The dipole polarizability of a harmonic well with a Lorentzian bump, in three dimensions

One particle moves in the 3D continuum with H = −½∇² + V and V = r²/2 + 11/(r² + 4). The positive function ψ = (1 + r²/4) exp(−r²/2) solves Hψ = Eψ with E = 7/2, and so is the ground state. For W = r cos θ, bound α = 2⟨Wψ|(H − E)⁻¹|Wψ⟩/⟨ψ|ψ⟩ from both sides, using only averages in ψ. Bounds are rounded outwards. Widths are taken from the printed bounds; other table entries, intermediate steps and diagnostics use unrounded values.

As an exception, percentages come from the printed numbers.

The density ψ² has ⟨r²⟩ = 537/254 and ⟨r⁴⟩ = 3585/508. With u = rψ′/ψ, ⟨u²⟩ = 2025/508, ⟨u²r²⟩ = 19635/1016 and ⟨u²r⁴⟩ = 233415/2032, and by parts ⟨2urᵏ⟩ = −(k + 3)⟨rᵏ⟩. The angular factor Y = cos θ has mean square 1/3, and −r²∇²Y = 2Y.

For a trial response Fψ, the energy above E is ½⟨|∇F|²⟩, so Hylleraas's principle reads α ≥ ⟨4FW − |∇F|²⟩. With F = f(r)Y this is (1/3)⟨4fr − f′² − 2f²/r²⟩. The best multiple of r gives Kirkwood's α ≥ (1/3)×(537/127)²/3 = 32041/16129 ≈ 1.986. Adding r³ gives the matrix [3, 2685/254; 2685/254, 39435/508] and source v = (537/127, 3585/254), so f = 128343r/86839 − 1688r³/86839 and α ≥ (1/3)×5.97490 ≈ 1.9916.

From above, take any flow J that carries the induced charge, −∇·(ψ²J) = 2ψ²W. Then ⟨4FW − |∇F|²⟩ = ⟨|J|² − |J − ∇F|²⟩, so α ≤ ⟨|J|²⟩ (Thomson's principle), with no need for a gap. For J = aY r̂ + br∇Y, any a(r) fixes 2b = 2r² + ra′ + (2 + 2u)a, and α ≤ (1/3)⟨a² + 2b²⟩. A purely angular flow gives α ≤ (2/3)⟨r⁴⟩ = 1195/254 ≈ 4.705. For a = c, the bound is (1/6)[3585/127 − 2×(1611/127)c + Bc²], with B = 4×(2025/508) − 6 = 1263/127. At c = 537/421 it is α ≤ 107363/53467 ≈ 2.009. Two terms have B = [1263/127, 8895/254; 8895/254, 97185/508] and the source 3v, so a = 225553/161569 − 5528r²/161569 and α ≤ 1.9948.

With n terms on each side (powers 1, 3, 5, 7, … in f, and one lower in a):
n | ms | α ≥ | α ≤ | width/α
1 | 1 | 1.986 | 2.009 | 1.2%
2 | 4 | 1.9916 | 1.9948 | 0.16%
3 | 10 | 1.99204 | 1.99266 | 0.031%
4 | 15 | 1.99210 | 1.99224 | 0.0070%
6 | 40 | 1.992110 | 1.992121 | 0.00055%
8 | 83 | 1.99211123 | 1.99211223 | 5.0×10⁻⁵%
12 | 210 | 1.992111271 | 1.992111289 | 9.0×10⁻⁷%

Before rounding, the width is exactly ⟨|J − ∇F|²⟩. The flow accounts for 73% of it at n = 1 and 84% at n = 2. Kirkwood's value, 32041/16129, is 0.28% too low. Read backwards with the last row, Unsöld's α ≤ 2⟨W²⟩/Δ limits the gap Δ from E to this channel's spectrum to at most 0.7076.